A particle in a polyomino of 21 squares

· · · · A ·
B C D E F G
H I J K · ·
L M N O P ·
Q R S T · ·
· · · U · ·

A to U are unit squares. Bound the lowest eigenvalue λ of the continuum −∇² in the lettered region, with ψ = 0 on its walls. How much does λ rise when one square is removed?

Bounds, including those on each rise, are rounded outwards (lower ones down, upper ones up). Gaps and rises come from the printed bounds.

Enlarging the region lowers λ, so the enclosing 6×6 box gives λ ≥ π²(1/36 + 1/36) ≥ 0.5483. Rounding it into a disc of the same area 21 also lowers it (Faber–Krahn), so λ ≥ 2.4048²π/21 ≥ 0.8651. Along a wall-to-wall chord of length ℓ, the kinetic energy is at least π²/ℓ² per unit probability. Summed over the axis-parallel chords through a point, 1/ℓ² is 1/36 + 1/25 = 61/900 in E; 1/25 + 1/25 = 2/25 in O; 1/36 + 1/16 = 13/144 in B, C and D; 1/25 + 1/16 = 41/400 in K, L, M, N and T; 1/16 + 1/16 = 1/8 in H, I, J, Q, R and S; 1/36 + 1/4 = 5/18 in F; and no less in A, G, P and U. So λ ≥ 61π²/900 ≥ 0.6689.

The inscribed 4×4 rectangle BCDEHIJKLMNOQRST gives λ ≤ π²/8 ≤ 1.234. A better trial state mixes the normalized ground states of four rectangles, each extended by zero: u₁ on BCDEHIJKLMNOQRST (4×4, level 1.234), u₂ on BCDEFG (6×1, level 10.15), u₃ on EKOTU (1×5, level 10.27) and u₄ on LMNOP (5×1, level 10.27). Where they overlap, (∫uᵢuⱼ, ∫∇uᵢ·∇uⱼ) is (0.194, 0.174) for u₁u₂; (0.223, 0.226) for u₁u₃; (0.538, 0.546) for u₁u₄; (0.0869, 0.0582) for u₂u₃; (0.257, 0.204) for u₃u₄. These are rounded to the safe side, and ψ = 100u₁ + u₂ + u₃ + u₄ has ∫ψ² ≥ 10194.6878 and ∫|∇ψ|² ≤ 12560.4144, so λ ≤ 1.233.

Hersch's method gives each shared edge its own number p, and adds p∫ψ² over that edge to the energy on one side and −p∫ψ² on the other, which changes nothing in total. Each square then separates into intervals with these Robin coefficients at their ends (∞ at walls), and λ is at least the lowest square's level. The table gives each interval's two coefficients and its ground state, with rounded constants and coordinates measured within the square, and adds up the exact levels, each rounded down.

square | x ends: ground state | y ends: ground state | level ≥
A | (∞, ∞): sin(πx) | (−2.96, ∞): sinh(2.94(1−y)) | 9.869 − 8.665 = 1.204
B | (∞, −0.8): sin(0.759x) | (−0.79, ∞): sin(0.777(1−y)) | 0.576 + 0.604 = 1.180
C | (0.8, −0.04): cos(0.759x − 0.81) | (−0.78, ∞): sin(0.795(1−y)) | 0.576 + 0.631 = 1.207
D | (0.04, 0.7): cos(0.782x − 0.051) | (−0.8, ∞): sin(0.759(1−y)) | 0.610 + 0.576 = 1.186
E | (−0.7, 2.2): sinh(0.163(1−x) + 0.074) | (−0.56, ∞): sin(1.10(1−y)) | −0.027 + 1.209 = 1.182
F | (−2.2, 2.96): sinh(2.19(1−x) + 0.95) | (∞, 2.96): sin(2.45y) | −4.805 + 6.003 = 1.198
G | (−2.96, ∞): sinh(2.94(1−x)) | (∞, ∞): sin(πy) | −8.665 + 9.869 = 1.204
H | (∞, −0.8): sin(0.759x) | (−0.01, 0.79): cos(0.779y + 0.013) | 0.576 + 0.607 = 1.183
I | (0.8, −0.04): cos(0.759x − 0.81) | (0, 0.78): cos(0.783y) | 0.576 + 0.613 = 1.189
J | (0.04, 0.64): cos(0.756x − 0.053) | (−0.01, 0.8): cos(0.783y + 0.013) | 0.570 + 0.613 = 1.183
K | (−0.64, ∞): sin(1.00(1−x)) | (−0.23, 0.56): cos(0.425y + 0.50) | 1.005 + 0.181 = 1.186
L | (∞, −0.81): sin(0.741x) | (0.79, 0.01): cos(0.795y − 0.78) | 0.548 + 0.631 = 1.179
M | (0.81, −0.05): cos(0.755x − 0.82) | (0.78, 0): cos(0.783(1−y)) | 0.569 + 0.613 = 1.182
N | (0.05, 0.65): cos(0.768x − 0.065) | (0.73, 0.01): cos(0.771y − 0.76) | 0.589 + 0.594 = 1.183
O | (−0.65, 2.96): sin(0.465(1−x) + 0.16) | (0.92, 0.23): cos(0.983y − 0.75) | 0.216 + 0.965 = 1.181
P | (−2.96, ∞): sinh(2.94(1−x)) | (∞, ∞): sin(πy) | −8.665 + 9.869 = 1.204
Q | (∞, −0.8): sin(0.759x) | (∞, −0.79): sin(0.777y) | 0.576 + 0.604 = 1.180
R | (0.8, −0.06): cos(0.742x − 0.82) | (∞, −0.78): sin(0.795y) | 0.550 + 0.631 = 1.181
S | (0.06, 0.4): cos(0.647x − 0.093) | (∞, −0.73): sin(0.876y) | 0.418 + 0.767 = 1.185
T | (−0.4, ∞): sin(1.26(1−x)) | (2.96, −0.92): sinh(0.641y + 0.22) | 1.598 − 0.412 = 1.186
U | (∞, ∞): sin(πx) | (∞, −2.96): sinh(2.94y) | 9.869 − 8.665 = 1.204

Hence λ ≥ 1.179, set by L. Subdividing tightens this. Each row below uses the optimal p on its grid for the lower bound, and Rayleigh–Ritz with piecewise biquadratic functions for the upper one. Graded parts grow as 1:3:5:… from both ends.

parts per side | numbers p | functions | lower | upper | gap/upper | time
1 | 29 | 59 | 1.185 | 1.209 | 2.0% | 9 ms
2 equal | 142 | 285 | 1.191 | 1.205 | 1.2% | 20 ms
4 equal | 620 | 1241 | 1.1972 | 1.2037 | 0.54% | 70 ms
8 equal | 2584 | 5169 | 1.2003 | 1.2033 | 0.25% | 0.3 s
8 graded | 2584 | 5169 | 1.2016 | 1.2030 | 0.12% | 0.3 s
16 graded | 10544 | 21089 | 1.20253 | 1.20292 | 0.032% | 1.6 s

The certificate's 1.179 closes 93% of the gap between Faber–Krahn's 0.8651 and the upper bound 1.20292.

Removing a square can only raise λ. The same method encloses the new level, here for seven of the squares, favouring the well-occupied ones, beside the (uncertified) probability that each held before. Rises are measured from [1.20253, 1.20292].

removed | probability | lower | upper | rise
C | 3.5% | 1.519 | 1.522 | 26% to 27%
D | 3.7% | 1.534 | 1.537 | 27% to 28%
I | 16% | 2.247 | 2.254 | 86% to 88%
J | 17% | 2.366 | 2.372 | 96% to 98%
K | 4.1% | 1.563 | 1.565 | 29% to 31%
M | 16% | 2.284 | 2.291 | 89% to 91%
N | 17% | 2.380 | 2.385 | 97% to 99%